Do 6dπ and 6gδ cross in MgH¹²⁺?

An electron in ℝ³ has H = −½Δ − 12/r_A − 1/r_B in atomic units, with A and B fixed R apart. In ξ = (r_A+r_B)/R and η = (r_B−r_A)/R, the level 6dπ has axial angular momentum m = 1, 3 nodes in ξ and one node in η, and 6gδ has m = 2, one node in ξ and 2 nodes in η (the names are those of the united atom). Are their energies E(R) ever equal?

Bounds are rounded outwards (lower ones down, upper ones up). The column "apart by at least" and the percentage come from the printed bounds.

6dπ starts from charge 13's 6d as −169/72 − 0.08942R². 5pπ and 6dπ never cross, so at large R they end at −72/25 (n = 5 on A) and −2 (n = 6 on A), 6dπ with parabolic numbers n₁ = 3, n₂ = 1. There it is about −2 − 1/R + 3/(2R²).
6gδ starts from charge 13's 6g as −169/72 − 0.01084R². 4dδ, 5fδ and 6gδ never cross, so at large R they end at −9/2 (n = 4 on A), −72/25 (n = 5 on A) and −2 (n = 6 on A), 6gδ with parabolic numbers n₁ = 1, n₂ = 2. There it is about −2 − 1/R − 3/(4R²).
These series put 6dπ lower at small R and 6gδ lower at large R.

With E = −2p²/R², 2r_Ar_B(H−E) is the sum of X = −∂(ξ²−1)∂ + m²/(ξ²−1) + p²(ξ²−1) − 13Rξ on ξ > 1 and Y = −∂(1−η²)∂ + m²/(1−η²) + p²(1−η²) − 11Rη on |η| < 1. 6dπ pairs X's fourth eigenvalue α with Y's second β, and 6gδ the second with the third. As α + β grows with p and vanishes at the level, a level is above a trial energy exactly when its α + β > 0 there. On Laguerre and Legendre series, X and Y are diagonal plus a sum of squares. Dropping the squares beyond a cut gives exact floors under α and β, and zeroing the coefficients beyond it gives ceilings.
At R = 0.35 and p = 0.3794, 6dπ has α ≤ −6.213 and β ≤ 6.209, so α + β ≤ −0.004; 6gδ has α ≥ −20.11 and β ≥ 20.12, so α + β ≥ 0.01. So 6dπ < −2(0.3794/0.35)² < 6gδ.
At R = 0.5 and p = 0.5418, 6dπ has α ≥ −6.338 and β ≥ 6.349, so α + β ≥ 0.011; 6gδ has α ≤ −20.266 and β ≤ 20.252, so α + β ≤ −0.014. So 6gδ < −2(0.5418/0.5)² < 6dπ.
Hence they cross between 0.35 and 0.5. At 0.5, cuts at N Laguerre and L Legendre terms give:
N | L | 6gδ | 6dπ | apart by at least | time
6 | 4 | [−2.44, −2.34] | [−3.40, −2.34] | overlap | 6 ms
7 | 4 | [−2.40, −2.34] | [−3.34, −2.34] | overlap | 7 ms
8 | 4 | [−2.40, −2.34] | [−3.11, −2.34] | overlap | 7 ms
10 | 4 | [−2.40, −2.34] | [−2.74, −2.34] | overlap | 8 ms
12 | 4 | [−2.40, −2.34] | [−2.47, −2.34] | overlap | 9 ms
15 | 6 | [−2.34967, −2.34965] | [−2.34677, −2.34676] | 0.00288 | 10 ms

Bisecting [0.35, 0.5], with cuts that enclose each level to 1/30 of their difference before rounding:
R | 6dπ | 6gδ | lower | N, L (each the larger of the two levels')
0.4 | [−2.3502, −2.3501] | [−2.3489, −2.3488] | 6dπ | 16, 6
0.45 | [−2.34875, −2.34874] | [−2.34925, −2.34923] | 6gδ | 15, 6
0.42 | [−2.34965, −2.34964] | [−2.34901, −2.34899] | 6dπ | 16, 6
0.44 | [−2.349070, −2.349068] | [−2.349156, −2.349155] | 6gδ | 15, 7
0.43 | [−2.34937, −2.34936] | [−2.34909, −2.34907] | 6dπ | 15, 6
0.435 | [−2.34923, −2.34922] | [−2.34912, −2.34911] | 6dπ | 15, 7
0.438 | [−2.3491308, −2.3491307] | [−2.3491392, −2.3491391] | 6gδ | 15, 7
0.436 | [−2.349193, −2.349191] | [−2.349124, −2.349123] | 6dπ | 15, 7
0.437 | [−2.349163, −2.349161] | [−2.349132, −2.349131] | 6dπ | 15, 7
A crossing lies in [0.437, 0.438], a range of 0.23%. The product RE falls as R grows, by the virial theorem, so the energy there is between 0.438×(−2.3492)/0.437 ≥ −2.355 and 0.437×(−2.3491)/0.438 ≤ −2.343, using long cuts for 6dπ's floor at 0.438 and its ceiling at 0.437.

There, uncertified, 6dπ has kinetic energy 2.336, ⟨ξ⟩ = 5.76 and ⟨η⟩ = −0.03 in its eigenfunctions of X and Y, and 6gδ has 2.353, 9.52 and −0.02, so the slopes differ by 0.017/0.437 ≈ 0.039.

Since RE falls, on a stretch [x, y] the difference 6dπ − 6gδ is at least (y × 6dπ's floor at y − x × 6gδ's ceiling at x)/y:
on [0.986, 1], (0.986×2.353 − 1×2.31)/1 ≥ 0.0100;
on [0.972, 0.986], (0.972×2.353 − 0.986×2.311)/0.986 ≥ 0.00859;
on [0.959, 0.972], (0.959×2.353 − 0.972×2.312)/0.972 ≥ 0.00952;
on [0.946, 0.959], (0.946×2.353 − 0.959×2.313)/0.959 ≥ 0.00810;
on [0.934, 0.946], (0.934×2.353 − 0.946×2.314)/0.946 ≥ 0.00915;
on [0.922, 0.934], (0.922×2.353 − 0.934×2.316)/0.934 ≥ 0.00676;
on [0.911, 0.922], (0.911×2.353 − 0.922×2.317)/0.922 ≥ 0.00792;
on [0.5, 0.50042], (0.5×2.3496 − 0.50042×2.3468)/0.50042 ≥ 0.000827.
With 170 more such stretches, not shown, that excludes a crossing from 0.5 to 1.